H⁻ in a trap: a lower bound from the local energy, built term by term

Electrons 1 and 2 move around a fixed nucleus of charge 1. Their distances from it are a and b, and from each other u, and ∇ acts on the coordinates of both. A harmonic trap of frequency 2 pulls both towards the nucleus. E is the ground-state energy. In atomic units
  H = −∇²/2 + V, with V = −1/a − 1/b + 1/u + 2a² + 2b².
A large variational calculation gives E ≈ 3.70717 (computed). The task is to prove a lower bound without a basis set.

The configurations are |a − b| ≤ u ≤ a + b. The cosines of the triangle's angles at 1, 2 and the nucleus are c₁ = (a² + u² − b²)/(2au), c₂ = (b² + u² − a²)/(2bu) and c = (a² + b² − u²)/(2ab). The lowest state is unique and has no nodes, so it is a function of a, b and u that is symmetric in a and b. With Δ = ∇²,
  |∇a|² = 1, |∇b|² = 1, |∇u|² = 2, ∇a·∇b = 0, ∇a·∇u = c₁, ∇b·∇u = c₂, Δa = 2/a, Δb = 2/b, Δu = 4/u.

The local energy of φ = exp(−S) is
  W = Hφ/φ = V + ΔS/2 − |∇S|²/2.
For any state ψ of this form, integration by parts gives ⟨ψ|H − W|ψ⟩ = ∫|∇ψ − ψ∇φ/φ|²/2 ≥ 0, so E ≥ inf W (Barta's inequality). Here S must be finite inside the region. It may have cusps, but no kink across a surface, which would add a delta function to W. W is concave in the coefficients of S, so optimizing them is a convex problem with one constraint for each configuration, and only a few constraints are active. Adding a multiple of f to S changes W at the rate Δf/2 − ∇S·∇f. It can raise the best bound by at most its coefficient times the sum of these rates, weighted by the active constraints' Lagrange multipliers. Limits are for ε → 0⁺. Where W diverges, the constraint is that its leading coefficient is not negative, and the rates are those of that coefficient. The rates use the printed coefficients. Multipliers and optimized values are only computed. The multipliers add up to 1, apart from those where W diverges, and negligible ones are left out. “Proved” means that W ≥ the bound, with its denominators cleared, was verified rigorously for all configurations by Bernstein subdivision. Proved bounds are rounded down, and the gaps and their percentages come from the bounds and E as printed.

Start with S = α(a + b) + βu + γ(a² + b²), for which
  W = (α − 1)/a + (α − 1)/b + (2β + 1)/u + 6γ − β² + 2a² + 2b² − (α + 2γa)²/2 − (α + 2γb)²/2 − βc₁(α + 2γa) − βc₂(α + 2γb).
With γ = 0.7, β = −0.2 and α = 1, E ≥ 3.35 is proved, which leaves a gap of 0.36 to the computed E.
At the optimum, the active constraints are:
  (1) a = 0.773, b = 0.773, u = 0.949 (76° apart as seen from the nucleus): multiplier 1
  (2) a = 1 + ε, b = ε, u = 1 (electron 2 at the nucleus, in line on the same side of the nucleus): εW → α − 1, multiplier 1.3
Constraint (1) lies on a = b, where
  W = −β²(4b² − u²)/(4b²) + 2(α − 1)/b + (2β + 1)/u + 6γ + 4b² − (α + 0.5βu/b + 2γb)².

Each new term comes from a scan of simple ones, with constants sized from the variational wave function. Every candidate in turn is added, with all the coefficients roughly optimized, and one is picked by how much of the gap it closes, with a penalty for a long Δf. The other candidates shown are sampled afterwards, favouring those that gain, but leaving out any that beat it or nearly tie. Pairs of the candidates shown are tried too, though some may be skipped. A pair is kept only if it looks clearly better than those tried that include the term picked and have no tiny coefficient. The search also tries dropping a term that it added earlier, or changing any constant in it. These tries are reported only when they are adopted.

Round 1. About 120 candidates are tried for a term δf, including these:
  f = (a − u)²/(0.5 + a + u)² + (b − u)²/(0.5 + b + u)².
  f = ln(3 + a − b + u) + ln(3 − a + b + u), Δf = 2/(a(3 + a − b + u)) − 2/(b(3 + a − b + u)) + 4/(u(3 + a − b + u)) − 2(2 + c₁ − c₂)/(3 + a − b + u)² − 2/(a(3 − a + b + u)) + 2/(b(3 − a + b + u)) + 4/(u(3 − a + b + u)) − 2(2 − c₁ + c₂)/(3 − a + b + u)².
  f = ln(1 + a) + ln(1 + b), Δf = 2/(a(1 + a)) − 1/(1 + a)² + 2/(b(1 + b)) − 1/(1 + b)².
  f = au/(a + u) + bu/(b + u).
  f = ln(0.3 + a + b − u), Δf = 2/(a(0.3 + a + b − u)) + 2/(b(0.3 + a + b − u)) − 4/(u(0.3 + a + b − u)) − 2(2 − c₁ − c₂)/(0.3 + a + b − u)².
With all the coefficients optimized again:
  f | rates at (1), (2) | weighted sum | best δ | bound
  (a − u)²/(0.5 + a + u)² + (b − u)²/(0.5 + b + u)² | 0.72, −1.5 | −1.2 | no gain (meaning under about 1% of what is left to gain)
  ln(3 + a − b + u) + ln(3 − a + b + u) | −0.28, 0.13 | −0.11 | no gain
  ln(1 + a) + ln(1 + b) | −1.07, 1 | 0.23 | 0.86 | 3.47
  au/(a + u) + bu/(b + u) | −0.89, 1 | 0.41 | 0.12 | 3.40
  ln(0.3 + a + b − u) | −2.4, 3.3 | 1.9 | 0.0093 | 3.37
Keep ln(1 + a) + ln(1 + b), so that S = α(a + b) + βu + γ(a² + b²) + δ(ln(1 + a) + ln(1 + b)).
With δ = 0.9, γ = 0.91, β = −0.18 and α = 0.17, E ≥ 3.46 is proved, which leaves a gap of 0.25.
At the optimum, the active constraints are:
  (1) a = 1.174, b = 0.251, u = 0.923 (in line on the same side of the nucleus): multiplier 0.52
  (2) a = 0.706, b = 0.706, u = 1.17 (112° apart as seen from the nucleus): multiplier 0.48
Constraint (1) lies on a = b + ℓ, u = ℓ for some ℓ, where
  W = (α − 1)/b + (2β + 1)/ℓ + 2(b + ℓ)² + 6γ + 2b² + δ/(b(1 + b)) − δ/(2(1 + b)²) + δ/((1 + b + ℓ)(b + ℓ)) − δ/(2(1 + b + ℓ)²) + (α − 1)/(b + ℓ) − (α + β + 2γ(b + ℓ) + δ/(1 + b + ℓ))²/2 − (α − β + 2γb + δ/(1 + b))²/2.

Round 2. About 110 candidates are tried for a term ηf, including these:
  f = (b − u)/(1 + a) + (a − u)/(1 + b), Δf = 2/(b(1 + a)) − 4/(u(1 + a)) − 2(b − u)/(a(1 + a)²) + 2c₁/(1 + a)² + 2(b − u)/(1 + a)³ + 2/(a(1 + b)) − 4/(u(1 + b)) − 2(a − u)/(b(1 + b)²) + 2c₂/(1 + b)² + 2(a − u)/(1 + b)³.
  f = ln(1 + a + b − u), Δf = 2/(a(1 + a + b − u)) + 2/(b(1 + a + b − u)) − 4/(u(1 + a + b − u)) − 2(2 − c₁ − c₂)/(1 + a + b − u)².
  f = ab/(a + b + u), Δf = 2a/(b(a + b + u)) + 2b/(a(a + b + u)) − 2a(2 + c₂)/(a + b + u)² − 4ab/(u(a + b + u)²) − 2b(2 + c₁)/(a + b + u)² + 4ab(2 + c₁ + c₂)/(a + b + u)³.
  f = (a − u)²/(0.5 + a + u) + (b − u)²/(0.5 + b + u).
  f = (b − u)³/(0.2 + a)² + (a − u)³/(0.2 + b)².
  f = (a − u)/(2 + a + u) + (b − u)/(2 + b + u).
  f = (b − u)³/(1 + a)² + (a − u)³/(1 + b)².
With all the coefficients optimized again:
  f | rates at (1), (2) | weighted sum | best η | bound
  (b − u)/(1 + a) + (a − u)/(1 + b) | −2.7, 1.2 | −0.83 | −0.075 | 3.514
  ln(1 + a + b − u) | −1.1, 0.086 | −0.53 | −0.088 | 3.498
  ab/(a + b + u) | 0.95, −0.25 | 0.37 | 0.31 | 3.574
  (a − u)²/(0.5 + a + u) + (b − u)²/(0.5 + b + u) | 0.91, 0.45 | 0.69 | 0.046 | 3.492
  (b − u)³/(0.2 + a)² + (a − u)³/(0.2 + b)² | −6.8, −1.5 | −4.3 | −0.012 | 3.496
  (a − u)/(2 + a + u) + (b − u)/(2 + b + u) | 0.12, 0.37 | 0.24 | 0.33 | 3.520
  (b − u)³/(1 + a)² + (a − u)³/(1 + b)² | −1.7, −0.60 | −1.2 | −0.030 | 3.489
Keep ab/(a + b + u), so that S = α(a + b) + βu + γ(a² + b²) + δ(ln(1 + a) + ln(1 + b)) + ηab/(a + b + u).
With η = 0.32, δ = 0.7, γ = 0.95, β = −0.18 and α = 0.152, E ≥ 3.571 is proved, which leaves a gap of 0.14.
At the optimum, the active constraints are:
  (1) a = 0.954, b = 0.954, u = 1.03 (65° apart as seen from the nucleus): multiplier 0.45
  (2) a = 0.545, b = 0.285, u = 0.83 (in line on opposite sides of the nucleus): multiplier 0.38
  (3) a = 1.215, b = 0.265, u = 0.95 (in line on the same side of the nucleus): multiplier 0.17

Round 3. About 110 candidates are tried for a term ζf, including these:
  f = ln(5 + u²), Δf = 12/(5 + u²) − 8u²/(5 + u²)².
  f = ln(3 + a + b + u), Δf = 2/(a(3 + a + b + u)) + 2/(b(3 + a + b + u)) + 4/(u(3 + a + b + u)) − 2(2 + c₁ + c₂)/(3 + a + b + u)².
  f = ln(10 + a + b + u), Δf = 2/(a(10 + a + b + u)) + 2/(b(10 + a + b + u)) + 4/(u(10 + a + b + u)) − 2(2 + c₁ + c₂)/(10 + a + b + u)².
  f = ln(1 + u²), Δf = 12/(1 + u²) − 8u²/(1 + u²)².
With all the coefficients optimized again:
  f | rates at (1), (2), (3) | weighted sum | best ζ | bound
  ln(5 + u²) | 0.14, 0.21, 0.58 | 0.24 | 0.49 | 3.642
  ln(3 + a + b + u) | −0.54, 0.36, 0.21 | −0.071 | −1.1 | 3.605
  ln(10 + a + b + u) | −0.225, 0.188, 0.108 | −0.011 | −4.7 | 3.605
  ln(1 + u²) | −0.24, 0.024, 1.1 | 0.088 | 0.063 | 3.579
Keep ln(5 + u²), so that S = α(a + b) + βu + γ(a² + b²) + δ(ln(1 + a) + ln(1 + b)) + ηab/(a + b + u) + ζ ln(5 + u²).
With ζ = 0.5, η = 0.3, δ = 1, γ = 0.995, β = −0.359 and α = −0.086, E ≥ 3.639 is proved, which leaves a gap of 0.068.
At the optimum, the active constraints are:
  (1) a = 0.75, b = 0.75, u = 1.5 (in line on opposite sides of the nucleus): multiplier 0.47
  (2) a = 1.179, b = 0.386, u = 0.793 (in line on the same side of the nucleus): multiplier 0.44
  (3) a = 0.175, b = 0.175, u = 0.35 (in line on opposite sides of the nucleus): multiplier 0.09
  (4) a = 2/ε, b = 1/ε, u = 1/ε (both far away, in line on the same side of the nucleus): ε²W → 10 − 10γ², multiplier 0.0056
Constraint (1) lies on a = 0.5u, b = 0.5u, where
  W = (32α + 16β + 3η − 24)/(8u) + 6γ + u² + 4δ/(u(1 + 0.5u)) − δ/(1 + 0.5u)² + 6ζ/(5 + u²) − 4ζu²/(5 + u²)² − (α + β + η/8 + γu + δ/(1 + 0.5u) + 2ζu/(5 + u²))².

Round 4. About 100 candidates are tried for a term κf, including these:
  f = au/(a + b + u) + bu/(a + b + u), Δf = 2(2a³b − a³u + 4a²b² − a²bu + a²u² + 2ab³ − ab²u + au³ − b³u + b²u² + bu³)/(abu(a + b + u)²).
  f = ab/(a + b), Δf = 2(a⁴ + b⁴)/(ab(a + b)³).
  f = (a − b)², Δf = 12 − 4a/b − 4b/a.
  f = b²/(0.5 + a + u)² + a²/(0.5 + b + u)².
  f = ln(0.5 + a + b), Δf = 2/(a(0.5 + a + b)) + 2/(b(0.5 + a + b)) − 2/(0.5 + a + b)².
  f = (a − b)²/(1 + u)², Δf = 4(a − b)/(a(1 + u)²) − 4(a − b)/(b(1 + u)²) + 4/(1 + u)² − 8(a − b)²/(u(1 + u)³) + 8(a − b)(c₂ − c₁)/(1 + u)³ + 12(a − b)²/(1 + u)⁴.
  f = ln(0.5 + u²), Δf = 12/(0.5 + u²) − 8u²/(0.5 + u²)².
With all the coefficients optimized again:
  f | rates at (1), (2), (3), (4) | weighted sum | best κ | bound
  au/(a + b + u) + bu/(a + b + u) | −0.863, 0.226, 3.43, 0 | 0.0025 | no gain
  ab/(a + b) | −0.60, −0.037, 1.0, 0 | −0.21 | −0.11 | 3.663
  (a − b)² | 2, −1.9, 2, −4.0 | 0.26 | no gain
  b²/(0.5 + a + u)² + a²/(0.5 + b + u)² | 0.38, −2.6, 3.7, 0 | −0.63 | −0.046 | 3.666
  ln(0.5 + a + b) | −0.78, −0.64, 10, 0 | 0.25 | 0.066 | 3.656
  (a − b)²/(1 + u)² | 0.32, −1.7, 1.1, 0 | −0.50 | −0.093 | 3.677
  ln(0.5 + u²) | −3.07, 2.32, 6.44, 0 | 0.16 | no gain
Keep (a − b)²/(1 + u)², so that S = α(a + b) + βu + γ(a² + b²) + δ(ln(1 + a) + ln(1 + b)) + ηab/(a + b + u) + ζ ln(5 + u²) + κ(a − b)²/(1 + u)².
With κ = −0.09, ζ = 0.48, η = 0.09, δ = 1, γ = 0.996, β = −0.38 and α = −0.043, E ≥ 3.675 is proved, which leaves a gap of 0.032.
At the optimum, the active constraints are:
  (1) a = 0.886, b = 0.886, u = 1.39 (103° apart as seen from the nucleus): multiplier 0.56
  (2) a = 0.33, b = 0.33, u = 0.48 (93° apart as seen from the nucleus): multiplier 0.24
  (3) a = 0.81, b = 0.24, u = 0.57 (in line on the same side of the nucleus): multiplier 0.1
  (4) a = 1.58, b = 0.28, u = 1.3 (in line on the same side of the nucleus): multiplier 0.09
  (5) a = 0.9, b = 0.9, u = 1.4 (102° apart as seen from the nucleus): multiplier 0.01
  (6) a = ε + ε², b = ε², u = ε (both at the nucleus, in line on the same side of the nucleus): ε²W → α + δ + η/2 − 1, multiplier 0.057

Round 5. About 100 candidates are tried for a term νf, including these:
  f = (a − b)²/(0.5 + a + b)², Δf = 4(a − b)/(a(0.5 + a + b)²) − 4(a − b)/(b(0.5 + a + b)²) + 4/(0.5 + a + b)² − 4(a − b)²/(a(0.5 + a + b)³) − 4(a − b)²/(b(0.5 + a + b)³) + 12(a − b)²/(0.5 + a + b)⁴.
  f = au/(0.5 + a + u)² + bu/(0.5 + b + u)².
  f = au/(a + u) + bu/(b + u).
  f = au + bu, Δf = 4a/u + 2u/a + 4b/u + 2u/b + 2c₁ + 2c₂.
  f = au/(a + b + u) + bu/(a + b + u).
  f = (a − b)²/(1 + u), Δf = 4(a − b)/(a(1 + u)) − 4(a − b)/(b(1 + u)) + 4/(1 + u) − 4(a − b)²/(u(1 + u)²) + 4(a − b)(c₂ − c₁)/(1 + u)² + 4(a − b)²/(1 + u)³.
With all the coefficients optimized again:
  f | rates at (1), (2), (3), (4), (5), (6) | weighted sum | best ν | bound
  (a − b)²/(0.5 + a + b)² | 0.39, 1.5, −0.68, −1.3, 0.38, 0 | 0.40 | 0.048 | 3.691
  au/(0.5 + a + u)² + bu/(0.5 + b + u)² | −0.28, 0.0085, −0.0096, 0.13, −0.28, 0 | −0.15 | −0.097 | 3.685
  au/(a + u) + bu/(b + u) | −1.5, 1.4, 0.98, 0.0040, −1.6, 1 | −0.36 | −0.017 | 3.683
  au + bu | −4.3, 5.1, 4.6, −1.2, −4.5, 0 | −0.88 | no gain
  au/(a + b + u) + bu/(a + b + u) | −1.0, 1.3, 0.95, −0.50, −1.0, 0.25 | −0.19 | −0.033 | 3.682
  (a − b)²/(1 + u) | 0.837, 1.35, −2.21, −5.05, 0.833, 0 | 0.13 | no gain
Keep (a − b)²/(0.5 + a + b)², so that S = α(a + b) + βu + γ(a² + b²) + δ(ln(1 + a) + ln(1 + b)) + ηab/(a + b + u) + ζ ln(5 + u²) + κ(a − b)²/(1 + u)² + ν(a − b)²/(0.5 + a + b)².
With ν = 0.048, κ = −0.08, ζ = 0.48, η = 0.22, δ = 1.01, γ = 0.998, β = −0.3725 and α = −0.0806, E ≥ 3.6905 is proved, which leaves a gap of 0.017.

So far, S = −0.0806(a + b) − 0.3725u + 0.998(a² + b²) + 1.01(ln(1 + a) + ln(1 + b)) + 0.22ab/(a + b + u) + 0.48 ln(5 + u²) − 0.08(a − b)²/(1 + u)² + 0.048(a − b)²/(0.5 + a + b)²
gives E ≥ 3.6905. The gap is 4.7% of the first one. Optimized, all the terms give 3.6910, and leaving out one that was added earlier would give:
  without ln(1 + a) + ln(1 + b): 3.49
  without ab/(a + b + u): 3.675
  without ln(5 + u²): 3.583
  without (a − b)²/(1 + u)²: 3.666

The search went further. Those steps are left out, as each gained little or was not proved, but they did lead to a better bound. The best one proved is E ≥ 3.6943, which leaves a gap of 0.013, and comes from
  S = −0.09(a + b) − 0.4155u + a² + b² + 1.03(ln(1 + a) + ln(1 + b)) + 0.195ab/(a + b + u) + 0.85 ln(10 + u²) − 0.09(a − b)²/(1 + u)² + 0.05(a − b)²/(0.5 + a + b)² + 0.035 ln(0.5 + u²).